Symmetry sectors of spinless fermions on the complete bipartite graph of 3 + 4 sites

The bonds ⟨ij⟩ are 1–4, 1–5, 1–6, 1–7, 2–4, 2–5, 2–6, 2–7, 3–4, 3–5, 3–6, 3–7. N fermions have H = Σ [V nᵢnⱼ − t(cᵢ†cⱼ + cⱼ†cᵢ)]. Enclose the lowest eigenvalue E₀, and find its symmetry, for
  (a) N = 3; t = 1; V = 6
  (b) N = 3; t = 1; V = −2

The distance from E₀ to the levels of any other sector is rounded down.

(a) Label each site by its occupation, and order the creation operators by site. A symmetry relabels them, and reordering gives a sign. Split the 35 states by their signs under the site swap (1 2)(4 5)(6 7), the site swap (1 2)(4 6)(5 7) and the site swap (1 2)(4 7)(5 6). In a sector, the amplitudes of a few configurations fix the rest, and each row below gives Hψ at one of them.

Sector (+ + +), on 1011000, 0001110: [[12, 0], [0, 0]]. Each diagonal entry, less the sizes of the rest of its row, gives the start of a Gershgorin disc: 12, 0. So no level is below 0.

Sector (+ + −), on 1101000, 1011000, 1001100, 1001010: [[12, 0, 2, 2], [0, 12, 1, 1], [2, 2, 12, 0], [2, 2, 0, 12]]. Gershgorin's discs start at 8, 10, 8, 8. So no level is below 8.

Sector (+ − +), on 1101000, 1011000, 1001100, 1001001: [[12, 0, 2, 2], [0, 12, 1, 1], [2, 2, 12, 0], [2, 2, 0, 12]]. Gershgorin's discs start at 8, 10, 8, 8. So no level is below 8.

Sector (+ − −), on 1011000, 1001010, 1001001, 0011010, 0011001, 0001110: [[12, 1, 1, −1, −1, 0], [2, 12, 0, 0, 0, 2], [2, 0, 12, 0, 0, −2], [−4, 0, 0, 12, 0, 2], [−4, 0, 0, 0, 12, −2], [0, 2, −2, 1, −1, 0]]. Its characteristic polynomial is x⁶ − 60x⁵ + 1416x⁴ − 16272x³ + 88272x² − 148608x − 228096 = (x − 12)²(x² − 12x − 12)(x² − 24x + 132). The factor x² − 12x − 12 first vanishes at 6 − 4√3 ≈ −0.93 and x² − 24x + 132 first vanishes at 12 − 2√3 ≈ 8.54. The lowest root is 6 − 4√3 ≈ −0.9282.

Sector (− + +), on 1101000, 1011000, 1001010, 1001001: [[12, 0, 2, 2], [0, 12, 1, 1], [2, 2, 12, 0], [2, 2, 0, 12]]. Gershgorin's discs start at 8, 10, 8, 8. So no level is below 8.

Sector (− + −), on 1011000, 1001100, 1001001, 0011100, 0011001, 0001110: [[12, 1, 1, −1, −1, 0], [2, 12, 0, 0, 0, −2], [2, 0, 12, 0, 0, 2], [−4, 0, 0, 12, 0, −2], [−4, 0, 0, 0, 12, 2], [0, −2, 2, −1, 1, 0]]. Its polynomial is that of (+ − −).

Sector (− − +), on 1011000, 1001100, 1001010, 0011100, 0011010, 0001110: [[12, 1, 1, −1, −1, 0], [2, 12, 0, 0, 0, −2], [2, 0, 12, 0, 0, 2], [−4, 0, 0, 12, 0, −2], [−4, 0, 0, 0, 12, 2], [0, −2, 2, −1, 1, 0]]. Its polynomial is that of (+ − −).

Sector (− − −), on 1110000, 1101000, 1011000: [[0, −4, 8], [−1, 12, 0], [1, 0, 12]]. Its polynomial is x³ − 24x² + 132x + 144 = (x − 12)(x² − 12x − 12). The lowest root is 6 − 4√3 ≈ −0.9282.

So E₀ = 6 − 4√3 ≈ −0.9282, in sectors (+ − −), (− + −), (− − +) and (− − −). Every level of the other sectors is at least 0.92 higher. A bound from the fully symmetric sector alone would have been false.

(b) Split the 35 states by their signs under the site swap (1 2)(4 5)(6 7), the site swap (1 2)(4 6)(5 7) and the site swap (1 2)(4 7)(5 6).

Sector (+ + +), on 1011000, 0001110: [[−4, 0], [0, 0]]. Gershgorin's discs start at −4, 0. So no level is below −4.

Sector (+ + −), on 1101000, 1011000, 1001100, 1001010: [[−4, 0, 2, 2], [0, −4, 1, 1], [2, 2, −4, 0], [2, 2, 0, −4]]. Its polynomial is x⁴ + 16x³ + 84x² + 160x + 64 = (x + 4)²(x² + 8x + 4). The lowest root is −4 − 2√3 ≈ −7.4641.

Sector (+ − +), on 1101000, 1011000, 1001100, 1001001: [[−4, 0, 2, 2], [0, −4, 1, 1], [2, 2, −4, 0], [2, 2, 0, −4]]. Its polynomial is that of (+ + −).

Sector (+ − −), on 1011000, 1001010, 1001001, 0011010, 0011001, 0001110: [[−4, 1, 1, −1, −1, 0], [2, −4, 0, 0, 0, 2], [2, 0, −4, 0, 0, −2], [−4, 0, 0, −4, 0, 2], [−4, 0, 0, 0, −4, −2], [0, 2, −2, 1, −1, 0]]. Its polynomial is x⁶ + 20x⁵ + 136x⁴ + 304x³ − 304x² − 1664x − 768 = (x − 2)(x + 4)²(x + 6)(x² + 8x + 4). The lowest root is −4 − 2√3 ≈ −7.4641.

Sector (− + +), on 1101000, 1011000, 1001010, 1001001: [[−4, 0, 2, 2], [0, −4, 1, 1], [2, 2, −4, 0], [2, 2, 0, −4]]. Its polynomial is that of (+ + −).

Sector (− + −), on 1011000, 1001100, 1001001, 0011100, 0011001, 0001110: [[−4, 1, 1, −1, −1, 0], [2, −4, 0, 0, 0, −2], [2, 0, −4, 0, 0, 2], [−4, 0, 0, −4, 0, −2], [−4, 0, 0, 0, −4, 2], [0, −2, 2, −1, 1, 0]]. Its polynomial is that of (+ − −).

Sector (− − +), on 1011000, 1001100, 1001010, 0011100, 0011010, 0001110: [[−4, 1, 1, −1, −1, 0], [2, −4, 0, 0, 0, −2], [2, 0, −4, 0, 0, 2], [−4, 0, 0, −4, 0, −2], [−4, 0, 0, 0, −4, 2], [0, −2, 2, −1, 1, 0]]. Its polynomial is that of (+ − −).

Sector (− − −), on 1110000, 1101000, 1011000: [[0, −4, 8], [−1, −4, 0], [1, 0, −4]]. Its polynomial is x³ + 8x² + 4x − 48 = (x − 2)(x + 4)(x + 6). The lowest root is −6.

So E₀ = −4 − 2√3 ≈ −7.4641, in sectors (+ + −), (+ − +), (+ − −), (− + +), (− + −) and (− − +). Every level of the other sectors is at least 1.46 higher. A bound from the fully symmetric sector alone would have been false.